Bounds on the spin states of a linear bridge between two t₂g⁴ ions

The cluster has eight orbitals and 12 electrons, with model parameters in eV:
- ions A and B: orbitals xz, yz and xy at ε = −4.5, with xz and yz raised by 0.3; U = 3, J = 0.5
- ligand L: orbitals x and y at ε = 0; no interaction
Each atom has Σ εᵢnᵢ + U Σ nᵢ↑nᵢ↓, plus Kanamori's (U − 5J/2)nᵢnⱼ − 2J Sᵢ·Sⱼ + J(c†ᵢ↑c†ᵢ↓cⱼ↓cⱼ↑ + h.c.) for each pair of its orbitals. The hopping −t Σσ (c†ᵢσ cⱼσ + h.c.) has t = 0.6 for A(xz)–L(x), A(yz)–L(y), B(xz)–L(x) and B(yz)–L(y).

E(S) is this finite model's lowest energy with total spin S, measured from −11.8 eV, the rounded minimum without hopping. Which spin is lowest, and how much of the Hilbert space does a proof need?

Bounds are rounded outwards (lower ones down, upper ones up, after a tiny safety margin that can shift even round values). Unless stated otherwise, differences and percentages come from the printed numbers, and those marked ≤ are rounded up.

Write n(s) for an atom with n electrons and spin s. The atomic multiplets used below are
- A and B: 3(1/2) at −6.983 and −5.817; 4(1) at −5.9; 4(0) at −4.9 and −4.559; 5(1/2) at −1.6; 6(0) at 4.2
- L: 0 for any filling

Sort the states of spin S into classes by the multiplet on each atom, merging classes that differ by a symmetry of the bond pattern. If a state's parts have lengths xₖ, then ⟨H⟩ ≥ Σ fₖxₖ² − 2Σ τₖₗxₖxₗ, where fₖ is class k's atomic energy and τₖₗ, for l < k, is the norm of the hopping between two classes. So this comparison matrix's lowest eigenvalue bounds E(S) from below. H also conserves the parity of the electron count in each of {A(xz), L(x), B(xz)}, {A(yz), L(y), B(yz)}, A(xy) and B(xy), so each parity sector can have its own matrix, and E(S) is at least the least of their bounds. Numerically a lowest state lies in (even, even, even, even) for S = 0, 1 and 2. There the matrix has 26 classes for S = 0, 16 classes for S = 1 and four classes for S = 2, of which the table lists the main ones.

class | A L B | f | τ to earlier rows, S = 0 | τ to earlier rows, S = 1 | τ to earlier rows, S = 2 | x² at the bound, S = 0 | true weight
1 | 4(1) 4(0) 4(1) | 0 | – | – | – | 0.918 | 0.919
2 | 4(1) 4(0) 4(0) | 1 | no such state | – | no such state | – | –
3 | 4(0) 4(0) 4(0) | 2 | – | no such state | no such state | 0.0001 | 0.00005
4 | 4(0) 4(0) 4(0) | 2.341 | – | no such state | no such state | 0.00007 | <10⁻⁵
5 | 5(1/2) 4(0) 3(1/2) | 3.217 | – | – | no such state | 0.003 | 0.003
6 | 5(1/2) 3(1/2) 4(1) | 4.3 | 1.20 to 1, 0.639 to 5 | 1.20 to 1, 0.849 to 2, 0.639 to 5 | 1.20 to 1 | 0.075 | 0.075
7 | 5(1/2) 4(0) 3(1/2) | 4.383 | 0.362 to 6 | 0.362 to 6 | no such state | 0.0006 | 0.0005
8 | 5(1/2) 3(1/2) 4(0) | 5.3 | 1.20 to 3, 0.621 to 4, 0.522 to 5, 0.296 to 7 | 0.849 to 2, 0.522 to 5, 0.296 to 7 | no such state | 0.0004 | 0.0002
9 | 5(1/2) 3(1/2) 4(0) | 5.641 | 0.849 to 4, 0.472 to 5, 0.203 to 7 | 0.472 to 5, 0.203 to 7 | no such state | 0.0002 | 0.00004
10 | 5(1/2) 2(0) 5(1/2) | 8.6 | 1.27 to 6, 0.849 to 8, 0.538 to 9 | 1.27 to 6, 0.849 to 8, 0.538 to 9 | no such state | 0.002 | 0.001
11 | 5(1/2) 2(1) 5(1/2) | 8.6 | 0.424 to 6, 1.04 to 8, 0.538 to 9 | 0.735 to 6, 0.849 to 8, 0.439 to 9 | 0.849 to 6 | 0.0003 | 0.0003
12 | 6(0) 2(0) 4(1) | 10.1 | no such state | 0.849 to 6 | no such state | – | –
13 | 6(0) 2(1) 4(1) | 10.1 | 0.849 to 6 | 0.849 to 6 | 0.849 to 6 | 0.0006 | 0.0006
14 | 6(0) 1(1/2) 5(1/2) | 14.4 | 1.04 to 10, 1.04 to 11, 1.04 to 13 | 1.04 to 10, 0.849 to 11, 0.600 to 12, 0.849 to 13 | no such state | 0.00004 | 0.00003
the rest | … | … | … | … | … | 0.0001 | 0.00007

With their entries unrounded, the whole matrices' lowest eigenvalues are at least −0.34399, −0.40964 and −0.32199. Next, keep all states below a cut in f. Alone they give an upper bound. Keeping their coupling to the rest, whose own block is replaced by floors from its comparison matrix, gives a lower bound. For S = 0 the cuts keep 9, 34, 189, 263 and 335 of 336 states. The last row is a verified diagonalization, and the others took 1.4 s in all.

method | E(0) | E(1) | E(2)
classes by charge alone | ≥ −0.3645 | ≥ −0.3747 | ≥ −0.3531
classes by multiplet | ≥ −0.3440 | ≥ −0.4493 | ≥ −0.3220
classes by multiplet and parity | ≥ −0.3440 | ≥ −0.4097 | ≥ −0.3220
cut at 1 eV | [−0.344, 0.001] | [−0.410, 0.001] | [−0.322, 0.001]
cut at 3 eV | [−0.344, 0.001] | [−0.410, 0.001] | [−0.322, 0.001]
cut at 6 eV | [−0.3439, −0.3218] | [−0.3409, −0.3186] | [−0.3220, −0.3122]
cut at 10 eV | [−0.3427, −0.3366] | [−0.3357, −0.3302] | [−0.3220, −0.3174]
cut at 16 eV | [−0.3426, −0.3425] | [−0.3356, −0.3355] | [−0.3220, −0.3219]
all states | [−0.34252, −0.34251] | [−0.33556, −0.33555] | [−0.32199, −0.32198]

For S = 0 the multiplet bound in the sector shown misses the last row's upper end by 0.00148 eV, or 0.43% of |E(0)|, which measures the gain from hopping. Making the true state's couplings between classes all negative accounts for 9% of the unrounded slack; that part is interference around loops of classes. Finer classes needn't help: for S = 1, splitting the charge classes by multiplet lowers the bound. The ground state is a singlet, and the triplet is 6.95 to 6.97 meV higher. Given its upper bound, the rows down to the cut at 6 eV already exclude the other spins shown. Comparing the bounds by multiplet and parity with each other would wrongly favour S = 1. Successive intervals from S = 0 are in the ratio 1 : 1.95, where a Heisenberg coupling gives 1 : 2 and pure double exchange gives equal ones.

With every hopping scaled, the bound by multiplet and parity and a numerical eigenvector give these brackets.

factor | E(0) | E(1) | E(2) | width/|E(0)|
0.25 | [−0.02097, −0.02096] | [−0.02122, −0.02093] | [−0.02088, −0.02087] | ≤0.05%
0.5 | [−0.08424, −0.08421] | [−0.0884, −0.0837] | [−0.08287, −0.08286] | ≤0.04%
1.5 | [−0.813, −0.790] | [−1.080, −0.756] | [−0.69387, −0.69386] | 2.9%
2 | [−1.602, −1.452] | [−2.089, −1.341] | [−1.17065, −1.17064] | 10%